Two-sided bounds on the ionization energies of chlorosilane

Chlorosilane, H₃SiCl, has Si–Cl in that order along the threefold axis z, and one H in the yz plane. It has Si–H = 1.49 Å, Si–Cl = 2.08 Å and ∠HSiCl = 109°. Ĥ is the Coulomb Hamiltonian of 14 electrons (20 more are frozen) in 9 orbitals: 7a₁² 8a₁² 3e⁴ 9a₁² 4e⁴ of Hartree–Fock (RHF) in cc-pVDZ, and the lowest 2 of the 4 virtual combinations closest to the STO-3G space. Its rounded integrals define a finite-basis problem, not the continuum one. Energies are in eV, with totals counted from E(RHF) = −750.222 Eh. The Fock levels are 7a₁ −29.80 (90% on Cl), 8a₁ −19.96 (50% on Si), 3e −14.35 (41% on H), 9a₁ −14.31 (67% on Cl), 4e −12.24 (71% on Cl), 10a₁ 7.84 (67% on Si) and 11a₁ 11.60 (54% on Si). Percentages are uncertified weights of orbitals on sets of like atoms and, below, of vectors in excitations i → a of the RHF determinant (only the largest are listed).

ψ is the lowest of 302 ¹A′ states (in Cs). Bound the vertical ionization energies I₁ ≤ I₂ ≤ …, counted within each symmetry, to ²A″ and ²A′ states of H₃SiCl⁺ in the same orbitals, with trial spaces of up to n + 1 holes and n particles (1h, 2h1p, …) and sharp floors under higher levels. Bounds are rounded outwards. Widths are taken from the printed bounds; other table entries, intermediate steps and diagnostics use unrounded values.

As exceptions, the intervals for I + ε and comparisons between bounds come from the printed numbers. In the tables, the Ritz value θ₁ is an upper bound, and so is rounded up.

A converged Temple bound fixes ψ's energy at −0.4164. Counted from there, Ritz values θ_j are upper bounds on I_j. Let W be the Gram matrix of their residuals, with W₁₁ = σ₁². Let β_m be level m + 1, rounded down after an untimed diagonalization and proved by a Cholesky factorization, so that I_(m+1) ≥ β_m. If θ_m < β_m, the eigenvalues of the m×m matrix θ_j δ_jk − W_jk/√((β_m − θ_j)(β_m − θ_k)) are lower bounds on I₁ to I_m (Lehmann; Temple for m = 1).

²A″ has 910 states, beginning with 96% 4e hole, 95% 3e hole, 63% 4e² → 10a₁ and 64% 4e² → 10a₁, and β₁ = 13.70, β₂ = 21.73 and β₃ = 22.01. The bare 4e hole has θ = 12.240 + 0.416, and 44% of its variance is from 2h1p terms; its largest part is 18% 3e 9a₁ → 10a₁. At 2h1p, θ₁ = 12.040, θ₂ = 14.114, W₁₁ = 13.64, W₂₂ = 15.35 and |W₁₂| = 1.473. Temple gives I₁ ≥ 12.040 − 13.64/(13.70 − 12.040) ≈ 3.82. For m = 2 the diagonal is 12.040 − 13.64/9.690 = 10.63 and 14.114 − 15.35/7.616 = 12.10, and the coupling 1.473/√(9.690×7.616) = 0.171, so I₁ ≥ 10.61 and I₂ ≥ 12.11.
space | size | ms | θ₁ | σ₁ | I₁ ≥ (m = 1) | I₁ ≥ (m = 2) | I₁ ≥ (m = 3) | I₂ without β₁
1h | 2 | 2 | 12.66 | 5.30 | −14.26 | 9.53 | – | [11.05, 14.77]
2h1p | 42 | 3 | 12.04 | 3.69 | 3.82 | 10.61 | – | [12.11, 14.12]
3h2p | 270 | 8 | 11.709 | 0.797 | 11.388 | 11.644 | −44.193 | [13.623, 13.719]
4h3p | 670 | 41 | 11.6991 | 0.317 | 11.6487 | 11.6889 | 11.6892 | [13.689, 13.707]
At 1h, m = 2 is 8.6 times as tight as Temple. At 3h2p, m = 3 is 170 times looser than Temple.

²A′ has 980 states, beginning with 96% 4e hole, 95% 3e hole, 96% 9a₁ hole and 92% 8a₁ hole, and β₁ = 13.70, β₂ = 13.88 and β₃ = 19.25. The bare 4e hole has θ = 12.240 + 0.416, and 44% of its variance is from 2h1p terms; its largest part is 18% 3e 9a₁ → 10a₁. At 2h1p, Temple gives I₁ ≥ 12.040 − 3.693²/(13.70 − 12.040) ≈ 3.82.
space | size | ms | θ₁ | σ₁ | I₁ ≥ (m = 1) | I₁ ≥ (m = 2) | I₁ ≥ (m = 3) | I₂ without β₁ | I₃ without β₂
1h | 5 | 4 | 12.66 | 5.30 | −14.26 | – | 8.27 | [9.08, 14.73] | [9.44, 14.77]
2h1p | 63 | 4 | 12.04 | 3.69 | 3.82 | – | 10.09 | [11.18, 14.12] | [11.87, 14.18]
3h2p | 318 | 10 | 11.709 | 0.797 | 11.388 | 8.999 | 11.623 | [13.58, 13.72] | [13.801, 13.897]
4h3p | 730 | 50 | 11.700 | 0.317 | 11.648 | 11.648 | 11.685 | [13.680, 13.707] | [13.878, 13.889]
At 1h, m = 3 is 6.1 times as tight as Temple. At 3h2p, m = 2 is 8.4 times looser than Temple.

The best bounds, including those from β, compare with Koopmans' theorem (ε is the Fock level, as rounded) as follows, for the distinct tabulated levels enclosed to within 2 eV:
state | largest part | I | width/I | Koopmans' −ε | I + ε
1 ²A″ | 96% 4e hole | [11.6892, 11.6991] | 0.085% | 12.24 | [−0.5508, −0.5409]
2 ²A″ | 95% 3e hole | [13.70, 13.707] | 0.051% | 14.35 | [−0.650, −0.643]
3 ²A′ | 96% 9a₁ hole | [13.88, 13.889] | 0.065% | 14.31 | [−0.430, −0.421]

So 2 ²A″ lies at least 0.173 eV below 3 ²A′, against Koopmans' order.